Two strictly correlated electrons in a dome-shaped dot with a dome-shaped core

In the continuous plane, two electrons have a density ρ that is the sum of a part ∝ (1 − r²/4)³ for r < 2, holding 1, and a part ∝ (1 − r²/16)² for r < 4, holding 1. Pairs at distance d repel with w = 1/d − 1/√(d² + 4). V is the least mean repulsion of any plan, a joint distribution of the two positions with density ρ.

Bounds on the repulsion are rounded outwards (lower ones down, upper ones up). Gaps come from the printed numbers.

The distance is at most r₁ + r₂, with equality on opposite sides of the centre. Its mean is therefore at most ∫rρ ≈ 1·0.8127 + 1·(64/35) ≈ 2.641, and as w is falling and convex, V ≥ w(∫rρ) ≥ 0.0767. Convexity also makes it best to match small radii with large ones, since swapping partners brings two distances closer together whenever one pair has both larger radii. With N(r) the mean number within r, the optimal plan has N(r₁) = t and N(r₂) = 2 − t, for t uniform in (0, 1). The two radii meet at r = 1.12.

To bound its energy, cut t into K equal slices. Since w is convex, a pair's mean repulsion in a slice is at least w at its mean distance (Jensen), and at most the chord of w there, drawn across all distances that the positions' ranges allow (w at the least, if they are unbounded). For K = 5, with the chords from unrounded radii:
t | inner radius | outer radius | mean distance | repulsion ≥ | ≤
0 to 0.2 | 0 to 0.422 | 2.58 to 4.00 | 0.2783 + 2.983 | 0.0452 | 0.0588
0.2 to 0.4 | 0.422 to 0.618 | 2.05 to 2.58 | 0.5239 + 2.305 | 0.0648 | 0.0692
0.4 to 0.6 | 0.618 to 0.786 | 1.62 to 2.05 | 0.7027 + 1.824 | 0.0854 | 0.0900
0.6 to 0.8 | 0.786 to 0.950 | 1.33 to 1.62 | 0.8675 + 1.463 | 0.1034 | 0.1068
0.8 to 1 | 0.950 to 1.12 | 1.12 to 1.33 | 1.0355 + 1.2235 | 0.1112 | 0.1140

Averaging over the slices, with the last upper bound standing for V in gap/V:
K | V ≥ | V ≤ | gap/V | time
1 | 0.0767 | 0.2867 | 255% | <0.01 s
2 | 0.0809 | 0.1202 | 48% | <0.01 s
5 | 0.08200 | 0.08776 | 7.0% | <0.01 s
20 | 0.08228 | 0.08268 | 0.49% | 0.02 s
100 | 0.0823077 | 0.0823261 | 0.022% | 0.1 s
500 | 0.08230886 | 0.08230984 | 0.0012% | 0.4 s

The dual certificate is the Kantorovich potential u, with u′(r) = w′(r + f), where f is the partner's radius, and u(∞) = 0. Then u(r₁) + u(r₂) − w(d) is greatest on the plan, where it equals 0.2630, so V = ∫ρu − 0.2630. Uncertified values:
r | N(r) | f | w(r + f) | u(r) | u(f)
0.092 | 0.010 | 3.54 | 0.0341 | 0.2610 | 0.0361
0.21 | 0.052 | 3.169 | 0.0413 | 0.2577 | 0.0466
0.36 | 0.148 | 2.747 | 0.0512 | 0.2522 | 0.0621
0.53 | 0.304 | 2.288 | 0.0655 | 0.2438 | 0.0847
0.66 | 0.449 | 1.9362 | 0.0800 | 0.2352 | 0.1078
0.79 | 0.605 | 1.608 | 0.0968 | 0.2242 | 0.1356
0.91 | 0.752 | 1.389 | 0.1068 | 0.2119 | 0.1579
1 | 0.860 | 1.264 | 0.1107 | 0.2020 | 0.1717
1.2 | 1.079 | 1.053 | 0.1119 | 0.1790 | 0.1959
1.5 | 1.329 | 0.844 | 0.1021 | 0.1462 | 0.2189
2.1 | 1.620 | 0.600 | 0.0728 | 0.0963 | 0.2395
2.7 | 1.839 | 0.377 | 0.0525 | 0.0641 | 0.2514